Two-electron density-matrix bounds for cyclooctatetraene (C₈H₈), (8e, 8o)

The model geometry is D2d, with these bond lengths in Å: C1–C2, C3–C4, C5–C6, C7–C8 1.33; C1–C8, C2–C3, C4–C5, C6–C7 1.47; C1–H1, C2–H2, C3–H3, C4–H4, C5–H5, C6–H6, C7–H7, C8–H8 1.08. Angles: C8–C1–C2 126°, H1–C1–C2 120°. Dihedrals: H1–C1–C2–C3 −176°, C8–C1–C2–C3 0°, C7–C8–C1–C2 about 58°, H8–C8–C1–C2 about −126°. H is the Coulomb Hamiltonian of 8 electrons in the 8 natural orbitals of a ¹A₁ CASSCF/6-31G solution, with 24 inner orbitals (7 a₁, 5 a₂, 6 b₁, 6 b₂) kept full. This finite model is defined by its integrals in double precision, and its lower bounds say nothing about the continuum.

Orbitals (C2v labels; main atomic weights):
1 (a₁): π(C–C); C 2p 98%
2 (b₁): π(C3–C4, C7–C8); C3/C4/C7/C8 2p 96%
3 (b₂): π(C1–C2, C5–C6); C1/C2/C5/C6 2p 96%
4 (a₁): mixed; C 2p 97%
5 (a₂): mixed; C 2p 99%
6 (b₁): π*(C1–C2, C5–C6); C1/C2/C5/C6 2p 95%
7 (b₂): π*(C3–C4, C7–C8); C3/C4/C7/C8 2p 95%
8 (a₂): π*(C–C); C 2p 98%

The determinant Φ with occupations |22220000⟩ lies at −307.4075 hartree. E is H's lowest singlet eigenvalue, in millihartree (mEh) from there, and −E will be called the correlation energy. How closely does each positivity condition bound E, and what does it forbid?

Energy bounds are rounded outwards (lower ones down, upper ones up). The gaps and percentages that follow come from the printed numbers, and are rounded down where marked ≥.

⟨H⟩ is linear in the one- and two-electron density matrices (the moments), so its minimum under conditions that every state obeys is a lower bound, here certified in interval arithmetic. The minimizing moments are called the optimum. With annihilators a, occupations n = a†a and their total N, ⟨B†B⟩ ≥ 0 for any linear combination B of monomials aa (D), a†a† (Q) or a†a (G). For aaa (T1) or a†aa (T2), the three-electron terms cancel in ⟨B†B + BB†⟩ ≥ 0. The moments are spin-invariant, and obey the sum rules ⟨X(N − 8)⟩ = ⟨XS_z⟩ = 0 for X = 1 or a†a. So the 8 electrons form 10 singlet and 18 triplet pairs, as do the 8 holes. The 316 distinct moments fill blocks of these sizes.
operators | A₁ | A₂ | B₁ | B₂
D, Q, spin 0 | 12 | 8 | 8 | 8
D, Q, spin 1 | 4 | 8 | 8 | 8
G, spin 0 | 16 | 16 | 16 | 16
G, spin 1 | 16 | 16 | 16 | 16
T1, spin 1/2 | 42 | 42 | 42 | 42
T1, spin 3/2 | 14 | 14 | 14 | 14
T2, spin 1/2 | 128 | 128 | 128 | 128
T2, spin 3/2 | 56 | 56 | 56 | 56

H couples Φ by V = 77 mEh to a function with occupations |22111100⟩ that lies Δ = 734 above it, so those two alone reach about Δ/2 − √(V² + Δ²/4) = −8.0. Full CI (468 ¹A₁ functions) gives a state Ψ with the leading weights |22220000⟩ 0.833, |22111100⟩ 0.016, |21211010⟩ 0.016, |12211001⟩ 0.0094, |12121100⟩ 0.0091, |11221010⟩ 0.0091 and occupations 1.931, 1.909, 1.909, 1.894, 0.120, 0.085, 0.085, 0.067. Ψ proves E ≤ −121.2275 and is numerically exact, so a lower bound's gap to that is its own slack. Among cheaper upper bounds, CISD (47 functions) gives −108.1, CISDT (147 functions) gives −108.5 and CISDTQ (321 functions) gives −120.58.

In the ladder, Pauli caps each spin orbital at one electron. An eigenvalue is the least value of a condition's mean square over B with coefficients of norm 1, and the last column has those below −10⁻⁵ of the next two conditions, at each optimum.
conditions | E ≥ | gap | gap over −E | seconds | eigenvalues
D | −2056 | 1934.7725 | 1596% | 0.09 | Q −1.9, G −6.2
D+Pauli | −1879 | 1757.7725 | 1450% | 0.1 | Q −0.99, G −5.7
DQ | −1009 | 887.7725 | 732% | 0.1 | G −3.0, T1 −0.50
DG | −126.70 | 5.4725 | 4.5% | 0.2 | Q −0.033, T1 −0.028
DQG | −126.15 | 4.9225 | 4.1% | 0.3 | T1 −0.014, T2 −0.019
DQG+T1 | −122.815 | 1.5875 | 1.3% | 0.6 | T2 −0.0036
DQG+T2 | −121.3708 | 0.1433 | 0.12% | 2.6 | –
DQG+T1+T2 | −121.3702 | 0.1427 | 0.12% | 3.2 | –

D alone lets orbital 1 [π(C–C)] hold 3.47 electrons, and Pauli closes 9.1% of the D gap.

The D+Pauli optimum violates Q, for example on orbitals 2 [π(C3–C4, C7–C8)] and 3 [π(C1–C2, C5–C6)]. For B = a†₂↑a†₃↓, B†B = (1−n₂↑)(1−n₃↓) = 1 − n₂↑ − n₃↓ + n₂↑n₃↓ has the mean 0.002 in Ψ, but −0.915 in that optimum. In all, Q closes 49% of the D+Pauli gap. Imposing this inequality alone gives E ≥ −1852, or 3.1% of the gain from Q. All of Q on these 2 orbitals gives E ≥ −1824, or 6.3% of that gain.

The DQ optimum violates G, for example on orbitals 2 [π(C3–C4, C7–C8)] and 3 [π(C1–C2, C5–C6)]. For B = a†₂↑a₃↓, B†B = (1−n₂↑)n₃↓ = n₃↓ − n₂↑n₃↓ has the mean 0.043 in Ψ, but −1.420 in that optimum. In all, G closes 99.4% of the DQ gap. Imposing this inequality alone gains next to nothing. All of G on these 2 orbitals gains next to nothing.

The DG optimum violates Q, for example on orbitals 2 [π(C3–C4, C7–C8)], 3 [π(C1–C2, C5–C6)], 5 [mixed] and 6 [π*(C1–C2, C5–C6)]. Take B₁ = a†₆↑a†₆↓, B₂ = a†₅↑a†₅↓, B₃ = a†₂↑a†₂↓ and B₄ = a†₃↑a†₃↓.
rounded mean of | Ψ | DG
B₁†B₁ = (1−n₆↑)(1−n₆↓) = 1 − n₆↑ − n₆↓ + n₆↑n₆↓ | 0.935 | 0.936
B₂†B₂ = (1−n₅↑)(1−n₅↓) = 1 − n₅↑ − n₅↓ + n₅↑n₅↓ | 0.902 | 0.892
B₃†B₃ = (1−n₂↑)(1−n₂↓) = 1 − n₂↑ − n₂↓ + n₂↑n₂↓ | 0.024 | 0.025
B₄†B₄ = (1−n₃↑)(1−n₃↓) = 1 − n₃↑ − n₃↓ + n₃↑n₃↓ | 0.024 | 0.025
B₁†B₂ = a₆↓a₆↑a†₅↑a†₅↓ = a†₅↑a†₅↓a₆↓a₆↑ | 0.014 | 0.018
B₁†B₃ = a₆↓a₆↑a†₂↑a†₂↓ = a†₂↑a†₂↓a₆↓a₆↑ | −0.003 | −0.048
B₁†B₄ = a₆↓a₆↑a†₃↑a†₃↓ = a†₃↑a†₃↓a₆↓a₆↑ | −0.095 | −0.092
B₂†B₃ = a₅↓a₅↑a†₂↑a†₂↓ = a†₂↑a†₂↓a₅↓a₅↑ | −0.073 | −0.083
B₂†B₄ = a₅↓a₅↑a†₃↑a†₃↓ = a†₃↑a†₃↓a₅↓a₅↑ | −0.073 | −0.083
B₃†B₄ = a₂↓a₂↑a†₃↑a†₃↓ = a†₃↑a†₃↓a₂↓a₂↑ | 0.002 | −0.012
For B = B₁ + B₂ + 4B₃ + 5B₄, the last column gives ⟨B†B⟩ = 0.936 + 0.892 + 16×0.025 + 25×0.025 + 2×0.018 − 8×0.048 − 10×0.092 − 8×0.083 − 10×0.083 − 40×0.012 = −0.389, against 0.641 in Ψ. In all, Q closes 10% of the DG gap. Imposing this 4×4 block alone gains next to nothing. All of Q on these 4 orbitals gains next to nothing.

The DQG optimum violates T1, for example on orbitals 2 [π(C3–C4, C7–C8)], 5 [mixed], 7 [π*(C3–C4, C7–C8)] and 8 [π*(C–C)]. Take B₁ = a₈↑a₇↑a₂↑ and B₂ = a₇↑a₅↑a₂↑ (braces are anticommutators).
rounded mean of | Ψ | DQG
{B₁†, B₁} = n₂↑n₇↑n₈↑ + (1−n₂↑)(1−n₇↑)(1−n₈↑) = 1 − n₂↑ − n₇↑ − n₈↑ + n₂↑n₇↑ + n₂↑n₈↑ + n₇↑n₈↑ | 0.0160 | 0.0152
{B₂†, B₂} = n₂↑n₅↑n₇↑ + (1−n₂↑)(1−n₅↑)(1−n₇↑) | 0.0086 | 0.0009
{B₁†, B₂} = −[n₂↑n₇↑ − (1−n₂↑)(1−n₇↑)]a†₈↑a₅↑ = (1 − n₂↑ − n₇↑)a†₈↑a₅↑ | −0.0112 | −0.0073
In the last column the cross term's size exceeds the Cauchy–Schwarz limit √(0.0152×0.0009) = 0.0037. For B = B₁ + 2B₂, ⟨B†B + BB†⟩ = 0.0152 + 4×0.0009 − 4×0.0073 = −0.0104, against 0.0056 in Ψ. In all, T1 closes 68% of the DQG gap. Imposing this 2×2 block alone gives E ≥ −126.12, or 0.9% of the gain from T1. All of T1 on these 4 orbitals gives E ≥ −126.12, or 0.9% of that gain.

The DQG optimum violates T2, for example on orbitals 5 [mixed], 6 [π*(C1–C2, C5–C6)] and 8 [π*(C–C)]. Take B₁ = a†₆↓a₈↑a₅↑ and B₂ = a†₈↓a₆↑a₅↑.
rounded mean of | Ψ | DQG
{B₁†, B₁} = n₅↑(1−n₆↓)n₈↑ + (1−n₅↑)n₆↓(1−n₈↑) = n₆↓ − n₅↑n₆↓ + n₅↑n₈↑ − n₆↓n₈↑ | 0.020 | 0.010
{B₂†, B₂} = n₅↑n₆↑(1−n₈↓) + (1−n₅↑)(1−n₆↑)n₈↓ | 0.015 | 0.006
{B₁†, B₂} = −[n₅↑ + (1−n₅↑)]a†₈↑a†₈↓a₆↓a₆↑ = −a†₈↑a†₈↓a₆↓a₆↑ | −0.008 | −0.013
In the last column the cross term's size exceeds the Cauchy–Schwarz limit √(0.010×0.006) = 0.008. For B = B₁ + B₂, ⟨B†B + BB†⟩ = 0.010 + 0.006 − 2×0.013 = −0.010, against 0.019 in Ψ. In all, T2 closes 97% of the DQG gap. Imposing this 2×2 block alone gains next to nothing. All of T2 on these 3 orbitals gives E ≥ −126.10, or 1.0% of the gain from T2.

T2 closes 91% of the DQG+T1 gap. Its eigenvalue −0.0036 at that optimum belongs to B = 0.34 n₄↑a₅↑ − 0.25 a†₄↓a₅↓a₄↑ + 0.20 n₆↓a₅↑ + 0.20 n₇↓a₅↑ + 0.19 n₈↑a₅↑ + …

The optima's moments, here and above, are uncertified. In this selection, n with no arrow counts both spins, and S is an orbital's spin.
rounded mean of | Ψ | DQG+T1+T2 | DQG+T1 | DQG | DQ
n₁ | 1.931 | 1.931 | 1.931 | 1.931 | 1.000
n₂, n₃ | 1.909 | 1.908 | 1.907 | 1.905 | 1.000
n₄ | 1.894 | 1.894 | 1.891 | 1.883 | 1.000
n₅ | 0.120 | 0.120 | 0.124 | 0.128 | 1.000
n₆, n₇ | 0.085 | 0.086 | 0.087 | 0.089 | 1.000
n₈ | 0.067 | 0.067 | 0.067 | 0.070 | 1.000
a†₇↑a†₇↓a₂↓a₂↑ | −0.095 | −0.095 | −0.095 | −0.093 | 0.000
a†₅↑a†₅↓a₄↓a₄↑ | −0.073 | −0.072 | −0.048 | −0.037 | 0.000
a†₅↑a†₅↓a₂↓a₂↑ | −0.073 | −0.073 | −0.079 | −0.085 | 0.000
S₅·S₆ | −0.019 | −0.019 | −0.018 | −0.021 | 0.000
S₂·S₄ | −0.018 | −0.018 | −0.017 | −0.016 | 0.000

So −121.3702 ≤ E ≤ −121.2275. CISD provably holds at least 108.1/126.15 ≥ 85.6% of the correlation energy by DQG, and 108.1/121.3702 ≥ 89.0% by DQG+T1+T2.